Density-matrix bounds for singlet nitroxyl (HNO) as the orbital space grows

The model geometry, chosen for the singlet, is Cs, with these bond lengths in Å: N–O 1.19; N–H 1.07. Angle: H–N–O 109°. H(M) is the Coulomb Hamiltonian of 10 electrons in the 5 highest filled orbitals of restricted Hartree–Fock/def2-SVP and the first M − 5 of their MP2 natural virtual orbitals, with 3 inner orbitals (3 a′) kept full. This finite model is defined by its integrals in double precision, and its lower bounds say nothing about the continuum.

Orbitals (Cs labels; main atomic weights; outer means beyond the valence shells):
1 (a′): mixed; N 2s 31%, O 2s 24%, N 2p 16%
2 (a′): mixed; O 2p 49%, N 2p 31%
3 (a′): mixed; O 2p 48%, N 2p 35%
4 (a″): π(N–O); O 2p 59%, N 2p 41%
5 (a′): in-plane π*(N–O); O 2p 47%, N 2p 35%
6 (a″): π*(N–O); N 2p 58%, O 2p 40%
7 (a′): σ*(N–O); N 2p 39%, O 2p 20%, non-valence 18%
8 (a′): σ*(N–H); H 1s 34%, N 2p 18%, N 2s 15%, non-valence 25%
9 (a′), 10 (a′), 11 (a″): outer

E(M) is its lowest singlet eigenvalue, in millihartree (mEh) from the Hartree–Fock determinant Φ, at −129.6819 hartree. How tight are the lower bounds at M = 6, 7, 8, 9, 10 and 11, and does a bound for one space hold in the next?

Energy bounds are rounded outwards (lower ones down, upper ones up), and the tabulated MP2, CCSD and CCSD(T) energies towards E. The gaps and percentages that follow come from the printed numbers, and are rounded up where marked ≤.

⟨H⟩ is linear in the one- and two-electron density matrices (the moments), so its minimum under conditions that every state obeys is a lower bound, here certified in interval arithmetic. The minimizing moments are called the optimum. With annihilators a, occupations n = a†a and their total N, ⟨B†B⟩ ≥ 0 for any linear combination B of monomials aa (D), a†a† (Q) or a†a (G). For aaa (T1) or a†aa (T2), the three-electron terms cancel in ⟨B†B + BB†⟩ ≥ 0. The moments are spin-invariant, and obey the sum rules ⟨X(N − 10)⟩ = ⟨XS_z⟩ = 0 for X = 1 or a†a.

The MP2 occupations of orbitals 6 to 11 are 0.063, 0.026, 0.022, 0.014, 0.010, 0.0063. Full CI gives the trial states Ψ, which are numerically exact.
M | determinants | totally symmetric singlet functions | distinct moments | E ≤
6 | C(6,5)² = 36 | 13 | 204 | −48.2696
7 | C(7,5)² = 441 | 106 | 365 | −77.5628
8 | C(8,5)² = 3,136 | 616 | 616 | −107.206
9 | C(9,5)² = 15,876 | 2,744 | 990 | −132.847
10 | C(10,5)² = 63,504 | 9,996 | 1,526 | −153.88
11 | C(11,5)² = 213,444 | 30,744 | 2,041 | −166.77

Lower bounds, each with its gap over the correlation energy −E(M) and its seconds (– was not run):
M | DQ | DQG | DQG+T1 | DQG+T1+T2
6 | −48.2697 (≤ 0.00021%, 0.08) | −48.2697 (≤ 0.00021%, 0.2) | −48.2697 (≤ 0.00021%, 0.3) | −48.2697 (≤ 0.00021%, 0.9)
7 | −226.7 (192%, 0.2) | −80.71 (4.1%, 0.3) | −80.11 (3.3%, 0.7) | −77.6563 (0.12%, 3.8)
8 | −574 (435%, 0.4) | −119.31 (11%, 0.7) | −114.75 (7.0%, 1.5) | −107.568 (0.34%, 12)
9 | −968 (629%, 0.9) | −151.25 (14%, 1.5) | −142.33 (7.1%, 3.9) | −133.381 (0.40%, 31)
10 | −1322 (759%, 2.2) | −178.8 (16%, 3.2) | −165.93 (7.8%, 7.5) | –
11 | −1627 (876%, 4.9) | −199.0 (19%, 7.2) | −182.16 (9.2%, 20) | –
At M = 6 there are only two holes, for which Q is exact.

At M = 7 (moments are uncertified), the DQG optimum violates T2, for example on orbitals 2 [mixed], 5 [in-plane π*(N–O)] and 7 [σ*(N–O)]. Take B₁ = a†₇↓a₅↑a₂↑, B₂ = a†₅↓a₇↑a₂↑ and B₃ = a†₂↓a₇↑a₂↑ (braces are anticommutators).
rounded mean of | Ψ | DQG
{B₁†, B₁} = n₂↑n₅↑(1−n₇↓) + (1−n₂↑)(1−n₅↑)n₇↓ = n₇↓ + n₂↑n₅↑ − n₂↑n₇↓ − n₅↑n₇↓ | 0.98435 | 0.98426
{B₂†, B₂} = n₂↑(1−n₅↓)n₇↑ + (1−n₂↑)n₅↓(1−n₇↑) | 0.00133 | 0.00150
{B₃†, B₃} = n₂↑(1−n₂↓)n₇↑ + (1−n₂↑)n₂↓(1−n₇↑) | 0.00060 | 0.00046
{B₁†, B₂} = −[n₂↑ + (1−n₂↑)]a†₅↑a†₅↓a₇↓a₇↑ = −a†₅↑a†₅↓a₇↓a₇↑ | 0.02746 | 0.03615
{B₁†, B₃} = [n₂↑ + (1−n₂↑)]a†₂↓a†₅↑a₇↓a₇↑ = a†₂↓a†₅↑a₇↓a₇↑ | 0.00402 | 0.00263
{B₂†, B₃} = −[n₂↑n₇↑ − (1−n₂↑)(1−n₇↑)]a†₂↓a₅↓ = (1 − n₂↑ − n₇↑)a†₂↓a₅↓ | 0.00025 | 0.00071
For B = B₁ − 21B₂ + 17B₃, the last column gives ⟨B†B + BB†⟩ = 0.98426 + 441×0.00150 + 289×0.00046 − 42×0.03615 + 34×0.00263 − 714×0.00071 = −0.15712, against 0.54914 in Ψ. Alone, this 3×3 block gives E ≥ −80.69, closing 0.6% of the gap.

At M = 8, the DQG optimum violates T1, for example on orbitals 1, 3 [mixed], 5 [in-plane π*(N–O)] and 8 [σ*(N–H)]. Take B₁ = a₈↑a₅↑a₁↑, B₂ = a₈↑a₃↑a₁↑ and B₃ = a₈↑a₅↑a₃↑.
rounded mean of | Ψ | DQG
{B₁†, B₁} = n₁↑n₅↑n₈↑ + (1−n₁↑)(1−n₅↑)(1−n₈↑) = 1 − n₁↑ − n₅↑ − n₈↑ + n₁↑n₅↑ + n₁↑n₈↑ + n₅↑n₈↑ | 0.00494 | 0.00380
{B₂†, B₂} = n₁↑n₃↑n₈↑ + (1−n₁↑)(1−n₃↑)(1−n₈↑) | 0.00468 | 0.00271
{B₃†, B₃} = n₃↑n₅↑n₈↑ + (1−n₃↑)(1−n₅↑)(1−n₈↑) | 0.00301 | 0.00133
{B₁†, B₂} = [n₁↑n₈↑ − (1−n₁↑)(1−n₈↑)]a†₅↑a₃↑ = −(1 − n₁↑ − n₈↑)a†₅↑a₃↑ | −0.00154 | −0.00233
{B₁†, B₃} = [n₅↑n₈↑ − (1−n₅↑)(1−n₈↑)]a†₁↑a₃↑ = −(1 − n₅↑ − n₈↑)a†₁↑a₃↑ | −0.00145 | −0.00121
{B₂†, B₃} = −[n₃↑n₈↑ − (1−n₃↑)(1−n₈↑)]a†₁↑a₅↑ = (1 − n₃↑ − n₈↑)a†₁↑a₅↑ | −0.00100 | −0.00126
For B = B₁ + B₂ + B₃, the last column gives ⟨B†B + BB†⟩ = 0.00380 + 0.00271 + 0.00133 − 2×0.00233 − 2×0.00121 − 2×0.00126 = −0.00176, against 0.00465 in Ψ. Alone, this 3×3 block gives E ≥ −119.24, closing 0.6% of the gap.

At M = 8, the DQG optimum violates T2, for example on orbitals 2, 3 [mixed], 7 [σ*(N–O)] and 8 [σ*(N–H)]. Take B₁ = a†₈↓a₇↑a₃↑, B₂ = a†₈↓a₈↑a₂↑ and B₃ = a†₈↓a₈↑a₃↑.
rounded mean of | Ψ | DQG
{B₁†, B₁} = n₃↑n₇↑(1−n₈↓) + (1−n₃↑)(1−n₇↑)n₈↓ = n₈↓ + n₃↑n₇↑ − n₃↑n₈↓ − n₇↑n₈↓ | 0.00731 | 0.00765
{B₂†, B₂} = n₂↑n₈↑(1−n₈↓) + (1−n₂↑)(1−n₈↑)n₈↓ | 0.00531 | 0.00250
{B₃†, B₃} = n₃↑n₈↑(1−n₈↓) + (1−n₃↑)(1−n₈↑)n₈↓ | 0.00270 | 0.00031
{B₁†, B₂} = [(1−n₈↓) + n₈↓]a†₃↑a†₇↑a₈↑a₂↑ = a†₃↑a†₇↑a₈↑a₂↑ | −0.00365 | −0.00417
{B₁†, B₃} = [n₃↑(1−n₈↓) − (1−n₃↑)n₈↓]a†₇↑a₈↑ = (n₃↑ − n₈↓)a†₇↑a₈↑ | 0.00198 | 0.00173
{B₂†, B₃} = [n₈↑(1−n₈↓) − (1−n₈↑)n₈↓]a†₂↑a₃↑ = (n₈↑ − n₈↓)a†₂↑a₃↑ | −0.00041 | −0.00004
For B = B₁ + B₂ − B₃, the last column gives ⟨B†B + BB†⟩ = 0.00765 + 0.00250 + 0.00031 − 2×0.00417 − 2×0.00173 + 2×0.00004 = −0.00126, against 0.00488 in Ψ. Alone, this 3×3 block gives E ≥ −119.24, closing 0.6% of the gap.

At M = 9, the DQG optimum violates T1, for example on orbitals 2, 3 [mixed], 5 [in-plane π*(N–O)], 7 [σ*(N–O)] and 9 [outer]. Take B₁ = a₇↑a₅↑a₃↑ and B₂ = a₉↑a₃↑a₂↑.
rounded mean of | Ψ | DQG
{B₁†, B₁} = n₃↑n₅↑n₇↑ + (1−n₃↑)(1−n₅↑)(1−n₇↑) = 1 − n₃↑ − n₅↑ − n₇↑ + n₃↑n₅↑ + n₃↑n₇↑ + n₅↑n₇↑ | 0.0061 | 0.0057
{B₂†, B₂} = n₂↑n₃↑n₉↑ + (1−n₂↑)(1−n₃↑)(1−n₉↑) | 0.0041 | 0.0023
{B₁†, B₂} = −[n₃↑ + (1−n₃↑)]a†₅↑a†₇↑a₉↑a₂↑ = −a†₅↑a†₇↑a₉↑a₂↑ | −0.0041 | −0.0050
In the last column the cross term's size exceeds the Cauchy–Schwarz limit √(0.0057×0.0023) = 0.0036. For B = B₁ + B₂, ⟨B†B + BB†⟩ = 0.0057 + 0.0023 − 2×0.0050 = −0.0020, against 0.0020 in Ψ. Alone, this 2×2 block gives E ≥ −151.09, closing 0.9% of the gap.

The best bounds enclose the fall in E at each step. The last two columns name the first trial state that lies below the smaller space's lower bound.
step | at least | at most | undercuts DQG | undercuts DQ
6 → 7 | −48.2697 − (−77.5628) = 29.2931 | −48.2696 − (−77.6563) = 29.3867 | M = 7 | M = 7
7 → 8 | −77.6563 − (−107.206) = 29.5497 | −77.5628 − (−107.568) = 30.0052 | M = 8 | none here
8 → 9 | −107.568 − (−132.847) = 25.279 | −107.206 − (−133.381) = 26.175 | M = 9 | none here
9 → 10 | −133.381 − (−153.88) = 20.499 | −132.847 − (−165.93) = 33.083 | M = 10 | none here
10 → 11 | −165.93 − (−166.77) = 0.84 | −153.88 − (−182.16) = 28.28 | none here | none here
So a bound does not carry over: the best one for M = 6, 7, 8, 9 or 10 is provably false in the next space.

Floating-point approximations, and the side of E(M) on which the bounds put them:
M | MP2 | CCSD | CCSD(T)
6 | −28.6 above | −48.2696 undecided | −48.2696 undecided
7 | −62.0 above | −76.68 above | −77.26 above
8 | −92.5 above | −105.36 above | −106.70 above
9 | −120.5 above | −130.7 above | −132.02 above
10 | −142.6 above | −151.5 above | −152.83 above
11 | −154.4 above | −163.2 above | −165.74 above
With all 25 virtual orbitals, MP2 gives −279.2.